Concavity between exact solutions for a sextic potential in three dimensions

(a) A particle in three dimensions has H = −∇² + V with V = 9r⁶ + 18r⁴ − 10r² (ħ²/2m = 1). E₀ is its lowest energy. Enclose E₀ using nearby potentials whose lowest states are known in closed form.
(b) A particle in three dimensions has H = −∇² + V with V = 9r⁶ + 18r⁴ − 22r² (ħ²/2m = 1). E₀ is its lowest energy with angular momentum ℓ = 2. The rest is as in (a).
(c) A particle in three dimensions has H = −∇² + V with V = 9r⁶ + 18r⁴ − 28r² (ħ²/2m = 1). E₀ is its lowest energy with angular momentum ℓ = 3. The rest is as in (a).

Bounds, including those on roots, are rounded outwards (lower ones down, upper ones up). Gaps and percentages come from the rounded numbers as printed.

(a) The ground state has no node, so work among radial states. Here ∇²ψ = ψ″ + 2ψ′/r, with weight r².

Let λ be the coefficient of r² in V, here −10. The lowest level E(λ) is a minimum of linear functions, so it is concave. With φ = e^(−3r⁴/4 − 3r²/2),
  Hφ = [(λ + 6)r² + 9]φ
  H(r²φ) = [(λ + 18)r⁴ + 21r² − 6]φ
  H(r⁴φ) = [(λ + 30)r⁶ + 33r⁴ − 20r²]φ
At λ = −12N − 6, H keeps polynomials of degree N in r², times φ. The N + 1 eigenfunctions so found have at most N nodes, so they are the lowest.

N = 0, λ = −6: E = 9.

N = 1, λ = −18: the matrix [[9, −6], [−12, 21]] has the characteristic polynomial E² − 30E + 117, with lowest root 15 − 6√3, between 4.6076 and 4.6077.

N = 2, λ = −30: the matrix [[9, −6, 0], [−24, 21, −20], [0, −12, 33]] has the characteristic polynomial (E − 45)(E² − 18E − 15), with lowest root 9 − 4√6, between −0.798 and −0.7979.

The chord from N = 0 to 1 lies under the curve, so E₀ ≥ (2/3)(9) + (1/3)(4.6076) ≥ 7.5358. The chord from N = 2 to 1, continued, lies over it: E₀ ≤ (5/3)(4.6077) − (2/3)(−0.798) ≤ 8.2115.

A trial state does better. Take ψ = (1 + 7r²/2)φ with φ = e^(−7r²/2), so that ψ′/φ = −49r³/2. Averaging over the normalized φ², ⟨rⁿ⁺²⟩/⟨rⁿ⟩ = (n + 3)/14, so ⟨r²⟩ = 3/14, ⟨r⁴⟩ = 15/196, ⟨r⁶⟩ = 15/392, ⟨r⁸⟩ = 135/5488 and ⟨r¹⁰⟩ = 1485/76832. Then
  norm = ⟨49r⁴/4 + 7r² + 1⟩ = 15/16 + 3/2 + 1 = 55/16
  kinetic = ⟨2401r⁶/4⟩ = 735/32
  potential = ⟨441r¹⁰/4 + 567r⁸/2 + 25r⁶/2 − 52r⁴ − 10r²⟩ = 13365/6272 + 10935/1568 + 375/784 − 195/49 − 15/7 = 21705/6272
and E₀ ≤ (735/32 + 21705/6272)/(55/16) = 33153/4312 < 7.6886.

So 7.5358 ≤ E₀ ≤ 7.6886, a gap of 1.7% of the zero-point energy (8.87). Numerically (uncertified) E₀ ≈ 7.62894. On the same scale the lower bound misses it by 1.1%, and the upper bounds 8.2115 and 7.6886 by 6.6% and 0.67%.

(b) Writing ψ = r²Yf(r), with Y a spherical harmonic, makes f a radial function in 7 dimensions, with ∇²f = f″ + 6f′/r and weight r⁶.

Let λ be the coefficient of r² in V, here −22. With φ = e^(−3r⁴/4 − 3r²/2),
  Hφ = [(λ + 18)r² + 21]φ
  H(r²φ) = [(λ + 30)r⁴ + 33r² − 14]φ
  H(r⁴φ) = [(λ + 42)r⁶ + 45r⁴ − 36r²]φ
At λ = −12N − 18, H keeps polynomials of degree N in r², times φ.

N = 0, λ = −18: E = 21.

N = 1, λ = −30: the matrix [[21, −14], [−12, 33]] has the characteristic polynomial E² − 54E + 525, with lowest root 27 − 2√51, between 12.7171 and 12.7172.

N = 2, λ = −42: the matrix [[21, −14, 0], [−24, 33, −36], [0, −12, 45]] has the characteristic polynomial E³ − 99E² + 2355E − 6993, with lowest root between 3.4532 and 3.4533.

The chord from N = 0 to 1 lies under the curve, so E₀ ≥ (2/3)(21) + (1/3)(12.7171) ≥ 18.239. The chord from N = 2 to 1, continued, lies over it: E₀ ≤ (5/3)(12.7172) − (2/3)(3.4532) ≤ 18.8932.

A trial state does better. Take f = (1 + 6r²)φ with φ = e^(−15r²/4), so that f′/φ = 9r/2 − 45r³. Averaging over the normalized φ², ⟨rⁿ⁺²⟩/⟨rⁿ⟩ = (n + 7)/15, so ⟨r²⟩ = 7/15, ⟨r⁴⟩ = 7/25, ⟨r⁶⟩ = 77/375, ⟨r⁸⟩ = 1001/5625 and ⟨r¹⁰⟩ = 1001/5625. Then
  norm = ⟨36r⁴ + 12r² + 1⟩ = 252/25 + 28/5 + 1 = 417/25
  kinetic = ⟨2025r⁶ − 405r⁴ + 81r²/4⟩ = 2079/5 − 567/5 + 189/20 = 6237/20
  potential = ⟨324r¹⁰ + 756r⁸ − 567r⁶ − 246r⁴ − 22r²⟩ = 36036/625 + 84084/625 − 14553/125 − 1722/25 − 154/15 = −1267/375
and E₀ ≤ (6237/20 − 1267/375)/(417/25) < 18.4935.

So 18.2390 ≤ E₀ ≤ 18.4935, a gap of 1.1% of the height above the bottom of the well (23.8). Numerically (uncertified) E₀ ≈ 18.33973. On the same scale the lower bound misses it by 0.42%, and the upper bounds 18.8932 and 18.4935 by 2.3% and 0.65%.

(c) Writing ψ = r³Yf(r), with Y a spherical harmonic, makes f a radial function in 9 dimensions, with ∇²f = f″ + 8f′/r and weight r⁸.

Let λ be the coefficient of r² in V, here −28. With φ = e^(−3r⁴/4 − 3r²/2),
  Hφ = [(λ + 24)r² + 27]φ
  H(r²φ) = [(λ + 36)r⁴ + 39r² − 18]φ
  H(r⁴φ) = [(λ + 48)r⁶ + 51r⁴ − 44r²]φ
At λ = −12N − 24, H keeps polynomials of degree N in r², times φ.

N = 0, λ = −24: E = 27.

N = 1, λ = −36: the matrix [[27, −18], [−12, 39]] has the characteristic polynomial E² − 66E + 837, with lowest root 33 − 6√7, between 17.1254 and 17.1255.

N = 2, λ = −48: the matrix [[27, −18, 0], [−24, 39, −44], [0, −12, 51]] has the characteristic polynomial E³ − 117E² + 3459E − 17415, with lowest root between 6.308 and 6.3081.

The chord from N = 0 to 1 lies under the curve, so E₀ ≥ (2/3)(27) + (1/3)(17.1254) ≥ 23.7084. The chord from N = 2 to 1, continued, lies over it: E₀ ≤ (5/3)(17.1255) − (2/3)(6.308) ≤ 24.3372.

A trial state does better. Take f = φ = r^(3/2) e^(−15r²/4), so that f′/φ = 3/(2r) − 15r/2. Averaging over the normalized φ², ⟨rⁿ⁺²⟩/⟨rⁿ⟩ = (n + 12)/15, so ⟨1/r²⟩ = 3/2, ⟨r²⟩ = 4/5, ⟨r⁴⟩ = 56/75 and ⟨r⁶⟩ = 896/1125. Then
  kinetic = ⟨225r²/4 − 45/2 + 9/(4r²)⟩ = 45 − 45/2 + 27/8 = 207/8
  potential = ⟨9r⁶ + 18r⁴ − 28r²⟩ = 896/125 + 336/25 − 112/5 = −224/125
and E₀ ≤ 207/8 − 224/125 = 24083/1000 = 24.083.

So 23.7084 ≤ E₀ ≤ 24.0830, a gap of 1.2% of the height above the bottom of the well (32.3). Numerically (uncertified) E₀ ≈ 23.80728. On the same scale the lower bound misses it by 0.31%, and the upper bounds 24.3372 and 24.0830 by 1.6% and 0.85%.